Is there a gap in a weighted Fredkin chain?

Each site of an infinite chain has the states |u⟩, |d⟩, and H = Σhᵢ, where hᵢ acts on 3 consecutive sites as P₁ + 2P₂, with orthogonal projectors on
P₁: |udu⟩ − 4|uud⟩
P₂: 2|dud⟩ − |udd⟩
Bound Δ, the infimum of the positive spectrum over all finite defects and domain walls between zero-energy states.

All bounds are rounded outwards (lower ones down, upper ones up). The percentage width comes from the printed bounds, as does the percentage after “at least”, which is rounded down.

The moves conserve the count N(d). Up to period 3, the repeating patterns on which no term acts are u and d.

Upper bounds. H maps a finite defect in such patterns only to other shapes and positions of it, and any positive level among these is at least Δ (z is the Bloch phase per step, tried at ±1). A search of hundreds of defects for low levels gave these examples:
- …uuu d uuu… only hops, in steps of 1. On it 17H = 17 − 4z − 4z⁻¹. At z = 1 this is 9/17.
- …ddd u ddd… only hops, in steps of 1. On it 5H = 10 − 4z − 4z⁻¹. At z = 1 this is 2/5.

On 4 sites, h₁+h₂ splits the strings on which it acts into connected classes:
uuud uudu uduu: [[16,−4,0], [−4,17,−4], [0,−4,1]]/17, eigenvalues 0, 13/17, 21/17
uudd udud: [[114,−88], [−88,141]]/85, characteristic polynomial 85x² − 255x + 98, eigenvalues 0.453, 2.55
uddu duud dudu: [[34,0,−68], [0,80,−20], [−68,−20,141]]/85, characteristic polynomial x(85x² − 255x + 162), eigenvalues 0, 0.913, 2.09
uddd dudd ddud: [[2,−4,0], [−4,10,−4], [0,−4,8]]/5, eigenvalues 0, 6/5, 14/5

On 5 sites, h₁+h₂+h₃ has these classes:
uuuud uuudu uuduu uduuu: [[16,−4,0,0], [−4,17,−4,0], [0,−4,17,−4], [0,0,−4,1]]/17, characteristic polynomial x(x − 1)(289x² − 578x + 257), eigenvalues 0, (17 − 4√2)/17, 1, (17 + 4√2)/17
uuudd uudud uuddu uduud ududu: [[114,−88,0,0,0], [−88,221,0,−20,0], [0,0,114,0,−88], [0,−20,0,85,−20], [0,0,−88,−20,146]]/85, eigenvalues 0.431, 0.720, 1.05, 2.60, …
uuddd ududd uddud duudd dudud: [[114,−88,0,0,0], [−88,175,−68,0,0], [0,−68,170,0,−68], [0,0,0,114,−88], [0,0,−68,−88,277]]/85, eigenvalues 0.400, 0.829, 1.68, 3.04, …
udduu duuud duudu duduu: [[34,0,0,−68], [0,80,−20,0], [0,−20,85,−20], [−68,0,−20,141]]/85, characteristic polynomial x(1445x³ − 5780x² + 7009x − 2594), eigenvalues 0, 0.725, 1.18, 2.09
udddu duddu dduud ddudu: [[34,−68,0,0], [−68,170,0,−68], [0,0,80,−20], [0,−68,−20,141]]/85, characteristic polynomial x(425x³ − 2125x² + 3088x − 1348), eigenvalues 0, 0.844, 1.33, 2.83
udddd duddd ddudd dddud: [[2,−4,0,0], [−4,10,−4,0], [0,−4,10,−4], [0,0,−4,8]]/5, characteristic polynomial x(x − 2)(25x² − 100x + 68), eigenvalues 0, (10 − 4√2)/5, 2, (10 + 4√2)/5

A short certificate, checked exactly, is M = 0.27{h₁,h₂} + 0.73{h₂,h₃} + {h₁,h₃} + ΣᵢΣ_P aᵢ(P) g(P) Pᵢ ≥ 0, where h = Σg(P) P:
projector | g | a₁, a₂, a₃ | g − Σa
P₁ | 1 | 0.15, 0.4, 0.12 | 0.33
P₂ | 2 | 0.25, 0.65, 0.77 | 0.33
The anticommutators have total weight 1 at each distance up to 2, as in H², and farther terms commute and have products ≥ 0. So the translates of M add up to at most H² − 0.33H, and Δ ≥ 0.33.

Lower bounds. Let εₘ be the least nonzero level of m consecutive terms with open ends. Terms more than 2 apart commute, so their products are ≥ 0, and ‖h‖ ≤ 2. Squaring the block and adding its translates, as Knabe did, then gives Δ ≥ (mεₘ − 2² × 2)/(m − 2), which no length below makes positive. More flexibly, a semidefinite program makes Σᵢⱼhᵢhⱼ/(m − |i − j|) − γΣhᵢ/m + Y⊗1 − 1⊗Y ≥ 0 on the block, where Y acts on the excited states of m − 1 terms, within each class of strings that they connect. Over all translates Y cancels and only distant products are missing, so H² ≥ γH and Δ ≥ γ.
m | largest matrix | εₘ ≥ | in the class of | unknowns in Y | γ | seconds
3 | 5 | 0.3995 | uuddd | 12 | 0.399999 | 0.04
4 | 9 | 0.3758 | uudddd | – | not run | 0.01
5 | 14 | 0.3644 | uuddddd | – | not run | 0.01
6 | 28 | 0.3585 | uudddddd | – | not run | 0.02
7 | 48 | 0.3553 | uuddddddd | – | not run | 0.04
8 | 90 | 0.3536 | uudddddddd | – | not run | 0.08
9 | 165 | 0.3525 | uuddddddddd | – | not run | 0.2

What mattered at m = 3. Each version of that inequality is limited by a worst block state (uncertified), whose products at distance 0, 1, … add up to about the best γ, in units of its energy. With Y = 0 it has 63, 34, 3% of its energy on successive terms, whereas Y forces equal shares.
version | % of its energy in the leading parts of h | products by distance | γ
Y = 0 | P₁: 61, P₂: 39 | 1.387, −1.097, −0.402 | none
full | P₂: 100 | 2.000, −1.600, ≈0 | 0.399999

So 0.399999 ≤ Δ ≤ 2/5, a width of under 0.001% of the upper bound. The level ε₉ ≤ 0.3526, with 41, 31, 13, 7, 4, 2, 1, 1, <1% of its energy on successive terms, lies at least 11% below Δ: the ends put it inside the bulk gap.